From DQG towards DQG+T1+T2, one inequality at a time: the bromomethyl radical (H₂CBr), (7e, 7o)

The model geometry is planar C2v, with these bond lengths in Å: C–Br 1.84; each C–H 1.09. Angle: H1–C–H2 124°. H is the Coulomb Hamiltonian of 7 electrons in the 7 natural orbitals of a ²B₁ CASSCF/cc-pVDZ solution, with 18 inner orbitals (9 a₁, 1 a₂, 4 b₁, 4 b₂) kept full. This finite model is defined by its integrals in double precision, and its lower bounds say nothing about the continuum.

Orbitals (C2v labels; main atomic weights):
1 (a₁): σ(C–H); C 2s 44%, H 1s 43%
2 (b₂): σ(C–H); C 2p 56%, H 1s 43%
3 (a₁): σ(C–Br); Br 4p 57%, C 2p 32%
4 (b₁): C 2pπ
5 (a₁): σ*(C–Br); Br 4p 35%, C 2s 31%, C 2p 17%
6 (a₁): σ*(C–Br, C–H); H 1s 45%, C 2p 30%
7 (b₂): σ*(C–H); H 1s 55%, C 2p 39%

The determinant Φ with occupations |2221000⟩ and unpaired spins up lies at −2611.3611 hartree. E is H's lowest doublet eigenvalue, in millihartree (mEh) from there, and −E will be called the correlation energy. Starting from the DQG lower bound, how much does each short violated inequality of type T1 or T2 buy?

Energy bounds are rounded outwards (lower ones down, upper ones up). The gaps and percentages that follow come from the printed numbers.

⟨H⟩ is linear in the one- and two-electron density matrices (the moments), so its minimum under conditions that every state obeys is a lower bound, here certified in interval arithmetic. The minimizing moments are called the optimum. With annihilators a, occupations n = a†a and their total N, ⟨B†B⟩ ≥ 0 for any linear combination B of monomials aa (D), a†a† (Q) or a†a (G). For aaa (T1) or a†aa (T2), the three-electron terms cancel in ⟨B†B + BB†⟩ ≥ 0. With S_z = S = 1/2, the sum rules are ⟨X(N↑ − 4)⟩ = ⟨X(N↓ − 3)⟩ = ⟨XS₊⟩ = 0 for X = 1 or a†a.

Full CI (188 ²B₁ functions) gives a state Ψ with the leading weights |2221000⟩ 0.960, |2201200⟩ 0.0082, |1121011⟩ 0.0047, |2021002⟩ 0.0037, |2211100⟩ 0.0026, |1121101⟩ 0.0023 and occupations 1.980, 1.977, 1.971, 1.000, 0.031, 0.021, 0.020. Ψ proves E ≤ −62.7406 and is numerically exact, so a lower bound's gap to that is its own slack. DQG gives E ≥ −70.01, a gap of 12% of the correlation energy, and DQG+T1+T2 gives E ≥ −62.8621 (0.19%, in 3.7 s). Each step below finds a few monomials that expose a violation in the last optimum, imposes the condition on all their combinations (a small block of its matrix), and minimizes again. Progress is given as a share of the way from DQG to DQG+T1+T2. Moments are uncertified, and those of the DQG optimum include the occupations 1.977, 1.974, 1.966, 1.000, 0.036, 0.025, 0.023.

Step 1. The optimum violates T1 on orbitals 1, 2 [σ(C–H)], 3 [σ(C–Br)], 6 [σ*(C–Br, C–H)] and 7 [σ*(C–H)]. Take B₁ = a₇↑a₃↑a₁↑ and B₂ = a₆↑a₂↑a₁↑ (braces are anticommutators).
rounded mean of | Ψ | DQG
{B₁†, B₁} = n₁↑n₃↑n₇↑ + (1−n₁↑)(1−n₃↑)(1−n₇↑) = 1 − n₁↑ − n₃↑ − n₇↑ + n₁↑n₃↑ + n₁↑n₇↑ + n₃↑n₇↑ | 0.0081 | 0.0073
{B₂†, B₂} = n₁↑n₂↑n₆↑ + (1−n₁↑)(1−n₂↑)(1−n₆↑) | 0.0038 | 0.0015
{B₁†, B₂} = [n₁↑ + (1−n₁↑)]a†₃↑a†₇↑a₆↑a₂↑ = a†₃↑a†₇↑a₆↑a₂↑ | 0.0033 | 0.0051
In the last column the cross term's size exceeds the Cauchy–Schwarz limit √(0.0073×0.0015) = 0.0033. For B = B₁ − 2B₂, ⟨B†B + BB†⟩ = 0.0073 + 4×0.0015 − 4×0.0051 = −0.0071, against 0.0101 in Ψ. Then E ≥ −69.97, up by 0.04, and 0.6% of the way.

Step 2. The optimum violates T2 on orbitals 3 [σ(C–Br)], 4 [C 2pπ] and 5 [σ*(C–Br)]. Take B₁ = a†₄↓a₃↓a₃↑ and B₂ = a†₄↓a₅↓a₅↑.
rounded mean of | Ψ | after step 1
{B₁†, B₁} = n₃↑n₃↓(1−n₄↓) + (1−n₃↑)(1−n₃↓)n₄↓ = n₄↓ + n₃↑n₃↓ − n₃↑n₄↓ − n₃↓n₄↓ | 0.9783 | 0.9798
{B₂†, B₂} = (1−n₄↓)n₅↑n₅↓ + n₄↓(1−n₅↑)(1−n₅↓) | 0.0114 | 0.0086
{B₁†, B₂} = [(1−n₄↓) + n₄↓]a†₃↑a†₃↓a₅↓a₅↑ = a†₃↑a†₃↓a₅↓a₅↑ | −0.0906 | −0.0987
In the last column the cross term's size exceeds the Cauchy–Schwarz limit √(0.9798×0.0086) = 0.0918. For B = B₁ + 9B₂, ⟨B†B + BB†⟩ = 0.9798 + 81×0.0086 − 18×0.0987 = −0.1002, against 0.2709 in Ψ. Then E ≥ −69.96, up by 0.01, and 0.7% of the way.

Step 3. The optimum violates T2 on orbitals 1 [σ(C–H)], 3 [σ(C–Br)], 4 [C 2pπ], 5 [σ*(C–Br)] and 6 [σ*(C–Br, C–H)]. Take B₁ = a†₁↑a₆↓a₄↓, B₂ = a†₃↑a₅↓a₄↓, B₃ = a†₅↑a₄↓a₃↓ and B₄ = a†₆↑a₄↓a₁↓.
rounded mean of | Ψ | after step 2
{B₁†, B₁} = (1−n₁↑)n₄↓n₆↓ + n₁↑(1−n₄↓)(1−n₆↓) = n₁↑ − n₁↑n₄↓ − n₁↑n₆↓ + n₄↓n₆↓ | 0.9799 | 0.9843
{B₂†, B₂} = (1−n₃↑)n₄↓n₅↓ + n₃↑(1−n₄↓)(1−n₅↓) | 0.9764 | 0.9776
{B₃†, B₃} = n₃↓n₄↓(1−n₅↑) + (1−n₃↓)(1−n₄↓)n₅↑ | 0.0118 | 0.0105
{B₄†, B₄} = n₁↓n₄↓(1−n₆↑) + (1−n₁↓)(1−n₄↓)n₆↑ | 0.0063 | 0.0061
{B₁†, B₂} = −[n₄↓ + (1−n₄↓)]a†₃↑a†₆↓a₅↓a₁↑ = −a†₃↑a†₆↓a₅↓a₁↑ | 0.0003 | −0.0017
{B₁†, B₃} = [n₄↓ + (1−n₄↓)]a†₅↑a†₆↓a₃↓a₁↑ = a†₅↑a†₆↓a₃↓a₁↑ | 0.0029 | 0.0135
{B₁†, B₄} = [n₄↓ + (1−n₄↓)]a†₆↑a†₆↓a₁↓a₁↑ = a†₆↑a†₆↓a₁↓a₁↑ | −0.0485 | −0.0782
{B₂†, B₃} = [n₄↓ + (1−n₄↓)]a†₅↑a†₅↓a₃↓a₃↑ = a†₅↑a†₅↓a₃↓a₃↑ | −0.0906 | −0.0986
{B₂†, B₄} = [n₄↓ + (1−n₄↓)]a†₅↓a†₆↑a₃↑a₁↓ = a†₅↓a†₆↑a₃↑a₁↓ | 0.0049 | 0.0165
{B₃†, B₄} = −[n₄↓ + (1−n₄↓)]a†₃↓a†₆↑a₅↑a₁↓ = −a†₃↓a†₆↑a₅↑a₁↓ | 0.0018 | 0.0012
For B = B₁ − B₂ − 7B₃ + 8B₄, the last column gives ⟨B†B + BB†⟩ = 0.9843 + 0.9776 + 49×0.0105 + 64×0.0061 + 2×0.0017 − 14×0.0135 − 16×0.0782 − 14×0.0986 − 16×0.0165 − 112×0.0012 = −0.3488, against 0.5721 in Ψ. Then E ≥ −69.84, up by 0.12, and 2.4% of the way.

Step 4. The optimum violates T1 on orbitals 1, 2 [σ(C–H)], 3 [σ(C–Br)] and 6 [σ*(C–Br, C–H)]. Take B₁ = a₆↓a₃↓a₂↓ and B₂ = a₆↓a₂↓a₁↓.
rounded mean of | Ψ | after step 3
{B₁†, B₁} = n₂↓n₃↓n₆↓ + (1−n₂↓)(1−n₃↓)(1−n₆↓) = 1 − n₂↓ − n₃↓ − n₆↓ + n₂↓n₃↓ + n₂↓n₆↓ + n₃↓n₆↓ | 0.0052 | 0.0040
{B₂†, B₂} = n₁↓n₂↓n₆↓ + (1−n₁↓)(1−n₂↓)(1−n₆↓) | 0.0021 | 0.0023
{B₁†, B₂} = −[n₂↓n₆↓ − (1−n₂↓)(1−n₆↓)]a†₃↓a₁↓ = (1 − n₂↓ − n₆↓)a†₃↓a₁↓ | 0.0025 | 0.0045
In the last column the cross term's size exceeds the Cauchy–Schwarz limit √(0.0040×0.0023) = 0.0030. For B = B₁ − B₂, ⟨B†B + BB†⟩ = 0.0040 + 0.0023 − 2×0.0045 = −0.0027, against 0.0023 in Ψ. Then E ≥ −69.83, up by 0.01, and 2.5% of the way.

Step 5. The optimum violates T1 on orbitals 1, 2 [σ(C–H)], 3 [σ(C–Br)], 5 [σ*(C–Br)] and 7 [σ*(C–H)]. Take B₁ = a₅↓a₃↓a₁↓ and B₂ = a₇↓a₃↓a₂↓.
rounded mean of | Ψ | after step 4
{B₁†, B₁} = n₁↓n₃↓n₅↓ + (1−n₁↓)(1−n₃↓)(1−n₅↓) = 1 − n₁↓ − n₃↓ − n₅↓ + n₁↓n₃↓ + n₁↓n₅↓ + n₃↓n₅↓ | 0.0012 | 0.0019
{B₂†, B₂} = n₂↓n₃↓n₇↓ + (1−n₂↓)(1−n₃↓)(1−n₇↓) | 0.0018 | 0.0001
{B₁†, B₂} = [n₃↓ + (1−n₃↓)]a†₁↓a†₅↓a₇↓a₂↓ = a†₁↓a†₅↓a₇↓a₂↓ | −0.0014 | −0.0019
In the last column the cross term's size exceeds the Cauchy–Schwarz limit √(0.0019×0.0001) = 0.0004. For B = B₁ + B₂, ⟨B†B + BB†⟩ = 0.0019 + 0.0001 − 2×0.0019 = −0.0018, against 0.0002 in Ψ. Then E ≥ −69.81, up by 0.02, and 2.8% of the way.

Step 6. The optimum violates T1 on orbitals 1, 2 [σ(C–H)], 5 [σ*(C–Br)], 6 [σ*(C–Br, C–H)] and 7 [σ*(C–H)]. Take B₁ = a₇↑a₆↑a₂↑ and B₂ = a₆↑a₅↑a₁↑.
rounded mean of | Ψ | after step 5
{B₁†, B₁} = n₂↑n₆↑n₇↑ + (1−n₂↑)(1−n₆↑)(1−n₇↑) = 1 − n₂↑ − n₆↑ − n₇↑ + n₂↑n₆↑ + n₂↑n₇↑ + n₆↑n₇↑ | 0.0013 | 0.0010
{B₂†, B₂} = n₁↑n₅↑n₆↑ + (1−n₁↑)(1−n₅↑)(1−n₆↑) | 0.0017 | 0.0006
{B₁†, B₂} = −[n₆↑ + (1−n₆↑)]a†₂↑a†₇↑a₅↑a₁↑ = −a†₂↑a†₇↑a₅↑a₁↑ | 0.0014 | 0.0018
In the last column the cross term's size exceeds the Cauchy–Schwarz limit √(0.0010×0.0006) = 0.0008. For B = B₁ − B₂, ⟨B†B + BB†⟩ = 0.0010 + 0.0006 − 2×0.0018 = −0.0020, against 0.0002 in Ψ. Then E ≥ −69.80, up by 0.01, and 2.9% of the way.

Step 7. The optimum violates T1 on orbitals 1, 2 [σ(C–H)], 5 [σ*(C–Br)], 6 [σ*(C–Br, C–H)] and 7 [σ*(C–H)]. Take B₁ = a₇↑a₆↓a₅↑, B₂ = a₇↑a₁↓a₁↑ and B₃ = a₇↑a₂↓a₂↑.
rounded mean of | Ψ | after step 6
{B₁†, B₁} = n₅↑n₆↓n₇↑ + (1−n₅↑)(1−n₆↓)(1−n₇↑) = 1 − n₅↑ − n₆↓ − n₇↑ + n₅↑n₆↓ + n₅↑n₇↑ + n₆↓n₇↑ | 0.9679 | 0.9693
{B₂†, B₂} = n₁↑n₁↓n₇↑ + (1−n₁↑)(1−n₁↓)(1−n₇↑) | 0.0091 | 0.0092
{B₃†, B₃} = n₂↑n₂↓n₇↑ + (1−n₂↑)(1−n₂↓)(1−n₇↑) | 0.0029 | 0.0011
{B₁†, B₂} = [n₇↑ + (1−n₇↑)]a†₅↑a†₆↓a₁↓a₁↑ = a†₅↑a†₆↓a₁↓a₁↑ | 0.0136 | −0.0141
{B₁†, B₃} = [n₇↑ + (1−n₇↑)]a†₅↑a†₆↓a₂↓a₂↑ = a†₅↑a†₆↓a₂↓a₂↑ | 0.0205 | 0.0340
{B₂†, B₃} = [n₇↑ + (1−n₇↑)]a†₁↑a†₁↓a₂↓a₂↑ = a†₁↑a†₁↓a₂↓a₂↑ | 0.0039 | 0.0040
For B = B₁ + 6B₂ − 14B₃, the last column gives ⟨B†B + BB†⟩ = 0.9693 + 36×0.0092 + 196×0.0011 − 12×0.0141 − 28×0.0340 − 168×0.0040 = −0.2771, against 0.7979 in Ψ. Then E ≥ −69.74, up by 0.06, and 3.8% of the way.

Step 8. The optimum violates T1 on orbitals 2 [σ(C–H)], 3 [σ(C–Br)] and 5 [σ*(C–Br)]. Take B₁ = a₅↑a₃↓a₂↓ and B₂ = a₅↓a₃↓a₂↑.
rounded mean of | Ψ | after step 7
{B₁†, B₁} = n₂↓n₃↓n₅↑ + (1−n₂↓)(1−n₃↓)(1−n₅↑) = 1 − n₂↓ − n₃↓ − n₅↑ + n₂↓n₃↓ + n₂↓n₅↑ + n₃↓n₅↑ | 0.0042 | 0.0023
{B₂†, B₂} = n₂↑n₃↓n₅↓ + (1−n₂↑)(1−n₃↓)(1−n₅↓) | 0.0018 | 0.0005
{B₁†, B₂} = [n₃↓ + (1−n₃↓)]a†₂↓a†₅↑a₅↓a₂↑ = a†₂↓a†₅↑a₅↓a₂↑ | 0.0005 | 0.0023
In the last column the cross term's size exceeds the Cauchy–Schwarz limit √(0.0023×0.0005) = 0.0011. For B = B₁ − B₂, ⟨B†B + BB†⟩ = 0.0023 + 0.0005 − 2×0.0023 = −0.0018, against 0.0050 in Ψ. Then E ≥ −69.72, up by 0.02, and 4.1% of the way.

Some later steps, taken in the same way:
step | type | the block's lowest eigenvalue | E ≥ | of the way | gap over −E
10 | T1 | −0.0016 | −69.68 | 4.6% | 11%
15 | T1 | −0.0012 | −69.62 | 5.5% | 11%
20 | T1 | −0.00084 | −69.56 | 6.3% | 11%
30 | T1 | −0.00057 | −69.34 | 9.4% | 11%
40 | T2 | −0.00028 | −69.20 | 11% | 10%

At step 10, withdrawing the block of step 1, 2, 3, 4, 5, 6, 7 or 8 would cost 0.02, under 0.01, 0.18, 0.02, 0.02, 0.04, 0.06 or 0.01 mEh. After step 40, the whole matrices still have an eigenvalue of −0.0043 in T1 and −0.0066 in T2.